Casimir inequalities for the spin-(½, 1) Heisenberg zigzag ladder with unequal legs

Each cell n ∈ ℤ has spins aₙ and bₙ of lengths ½ and 1 (ħ = 1), and

H = Σₙ [2 (aₙ·bₙ + bₙ·aₙ₊₁) + aₙ·aₙ₊₁ + 4 bₙ·bₙ₊₁].

Bound the ground-state energy per cell, e, in exact rationals by adding angular momenta.

Bounds and percentage ranges are rounded outwards (lower ends down, upper ends up), but a fraction's decimal after ≈ is rounded to the nearest. The gap and percentages come from the printed bounds.

Averaged over n, let x = ⟨aₙ·bₙ + bₙ·aₙ₊₁⟩/2, y = ⟨aₙ·aₙ₊₁⟩ and z = ⟨bₙ·bₙ₊₁⟩, so that e = 4x + y + 4z. A block here is two groups of spins, with one coupling inside each and one between them. The pairs in a group of total length A add up to [A(A + 1) − Σs(s + 1)]/2, and groups of lengths A ≥ B have a scalar product in [−B(A + 1), AB]. A block's lowest level, averaged over its images under the lattice's symmetries, is a linear inequality on the means, and a linear program combines these.

Single bonds give x ≥ −1, y ≥ −3/4 and z ≥ −2, so e ≥ −4 − 3/4 − 8 = −51/4 = −12.75.

Blocks of three spins:
- (b₁ + a₂ + b₂)² ≥ 3/4 (spin ½ or more) puts its three pairs' sum at or above (3/4 − 2×2 − 3/4)/2, so 2x + z ≥ −2 (the last optimum had −4).
- a₂·(a₁ + a₃) ≥ −½×(1 + 1), so y ≥ −1/2 (was −3/4).
- b₂·(b₁ + b₃) ≥ −1×(2 + 1), so z ≥ −3/2 (was −2).
Then e = 2(2x + z) + y + 2z ≥ −4 − 1/2 − 3 = −15/2 = −7.5. An optimal point is x = −1/4, y = −1/2, z = −3/2. Such blocks of four, five or six gain nothing in x, y and z alone.

Bring in the uncoupled p = ⟨aₙ·bₙ₊₁ + bₙ·aₙ₊₂⟩/2 and q = ⟨bₙ·bₙ₊₂⟩, which must cancel in the end:
- With b₁ + a₂ + a₃ + b₃ of length 0, 1, 2 or 3, 3 b₂·(b₁ + a₂ + a₃ + b₃) + b₁·a₂ + b₁·a₃ + b₁·b₃ + a₂·a₃ + a₂·b₃ + a₃·b₃ is at least 0 − 11/4 = −11/4, −6 − 7/4 = −31/4, −9 + 1/4 = −35/4 or −12 + 13/4 = −35/4, so 8x + y + 6z + 2p + q ≥ −35/4.
- With a₁ + a₂ of length 0 or 1, −b₂·(a₁ + a₂) + a₁·a₂ is at least 0 − 3/4 = −3/4 or −1 + 1/4 = −3/4, so −x + y − p ≥ −3/4.
- With b₁ + a₂ of length ½ or 3/2, −3 b₃·(b₁ + a₂) + 2 b₁·a₂ is at least −3/2 − 2 = −7/2 or −9/2 + 1 = −7/2, so 2x − 3p − 3q ≥ −7/2.
- With b₁ + b₃ of length 0, 1 or 2, 2 b₂·(b₁ + b₃) + b₁·b₃ is at least 0 − 2 = −2, −4 − 1 = −5 or −6 + 1 = −5, so 4z + q ≥ −5.
Then e = (14/31)(8x + y + 6z + 2p + q) + (4/31)(−x + y − p) + (8/31)(2x − 3p − 3q) + (13/31)y + (10/31)(4z + q) ≥ −245/62 − 3/31 − 28/31 − 13/62 − 50/31 = −210/31 ≈ −6.7742. An optimal point is x = −19/124, y = −1/2, z = −351/248, p = 25/62, q = 41/62.

All two-group blocks of up to six among seven consecutive spins (ordered a₁, b₁, a₂, …), with 9 unknowns, give e ≥ −6.7617 from 6 inequalities, a separate certificate that is not printed. The uncoupled p and q were picked with hindsight, by trying subsets of the means in this program's certificate.

From above, take products of blocks in which two groups at full length are coupled to their least total spin. The projection theorem gives the moments, and a bond between blocks has their product. Periods of 1, 2, 3 and 4 cells were searched.
- Single spins, repeated every two cells: point a₁, b₂ up and b₁, a₂ down. Then x = (−2×1/2 + 2×1/2)/4 = 0, y = −1/4 and z = −1, so e ≤ −17/4 = −4.25.
- Pairs, repeated every two cells: couple a₁ with a₂ to a singlet, so that ⟨a₁·a₂⟩ = −3/4; point b₁ up and b₂ down. Then x = 0, y = (−3/4 + 0)/2 = −3/8 and z = −1, so e ≤ −35/8 = −4.375.
- Up to four spins, repeated every four cells: couple a₁ + b₁ + a₃ (spin 2) with a₂ to total spin 3/2, pointing up, so that, for example, ⟨b₁·a₂⟩ = −3/4, ⟨a₁·a₂⟩ = −3/8, ⟨bᶻ₁⟩ = 9/10, ⟨aᶻ₁⟩ = 9/20 and ⟨aᶻ₂⟩ = −3/10; couple b₂ + a₄ + b₄ (spin 5/2) with b₃ to total spin 3/2, pointing down, so that, for example, ⟨b₃·a₄⟩ = −7/10, ⟨b₂·b₃⟩ = −7/5, ⟨aᶻ₄⟩ = −21/50, ⟨bᶻ₂⟩ = −21/25 and ⟨bᶻ₃⟩ = 3/5. Then x = (2×1/2 + 63/250 + 27/100 − 3/4 − 2×189/500 − 7/10)/8 = −171/2000, y = (−2×3/8 − 2×189/1000)/4 = −141/500 and z = (−2×189/250 − 2×7/5)/4 = −539/500, so e ≤ −617/125 = −4.936.

Numerically, weighted clusters of 10 spins certify e ≥ −6.368 (0.9 s for the best cluster tried), and a matrix-product state of bond dimension 32 certifies e ≤ −6.192 (2 s). The gap between the rational bounds −6.7617 (from all two-group blocks) and −617/125 is 1.826, about 29% of |e| ≈ 6.192. By the numerical bounds, the rational lower bound's own error is 21 to 32% of that gap.

The matrix-product state has x = −0.0843, y = −0.4093, z = −1.3615, p = 0.1351 and q = 0.6954 (uncertified). Its excess over −210/31, which includes its own error, is the sum of each inequality's slack times its multiplier:

inequality | slack | multiplier | product
8x + y + 6z + 2p + q ≥ −35/4 | 0.4629 | 14/31 | 0.2091
−x + y − p ≥ −3/4 | 0.2899 | 4/31 | 0.0374
2x − 3p − 3q ≥ −7/2 | 0.8399 | 8/31 | 0.2167
y ≥ −1/2 | 0.0907 | 13/31 | 0.0380
4z + q ≥ −5 | 0.2494 | 10/31 | 0.0805

These products, from the rounded means, add up to 0.5817.

With coupling J on the z bonds, e = 4x + y + Jz. Keep to coupled pairs. Other blocks then matter too:
- a₂·(b₁ + b₂) ≥ −½×(2 + 1), so x ≥ −3/4.
- With a₁ + a₂ of length 0 or 1, b₁·(a₁ + a₂) + 2 a₁·a₂ is at least 0 − 3/2 = −3/2 or −2 + 1/2 = −3/2, so x + y ≥ −3/4.
- With b₁ + b₂ of length 0, 1 or 2, 4 a₂·(b₁ + b₂) + b₁·b₂ is at least 0 − 2 = −2, −4 − 1 = −5 or −6 + 1 = −5, so 8x + z ≥ −5.
- With b₁ + a₂ of length ½ or 3/2, 3 (a₁ + b₂)·(b₁ + a₂) + 5 b₁·a₂ is at least −15/4 − 5 = −35/4 or −45/4 + 5/2 = −35/4, so 11x + 3y + 3z ≥ −35/4.

J | optimal x, y, z | e ≥
0 to 3/8 | −3/4, 0, 1 | −3 + J
3/8 to 25/24 | −17/32, −7/32, −3/4 | −75/32 − (3/4)J
25/24 to 7/6 | −1/2, −1/12, −1 | −25/12 − J
7/6 to 8 | −1/4, −1/2, −3/2 | −3/2 − (3/2)J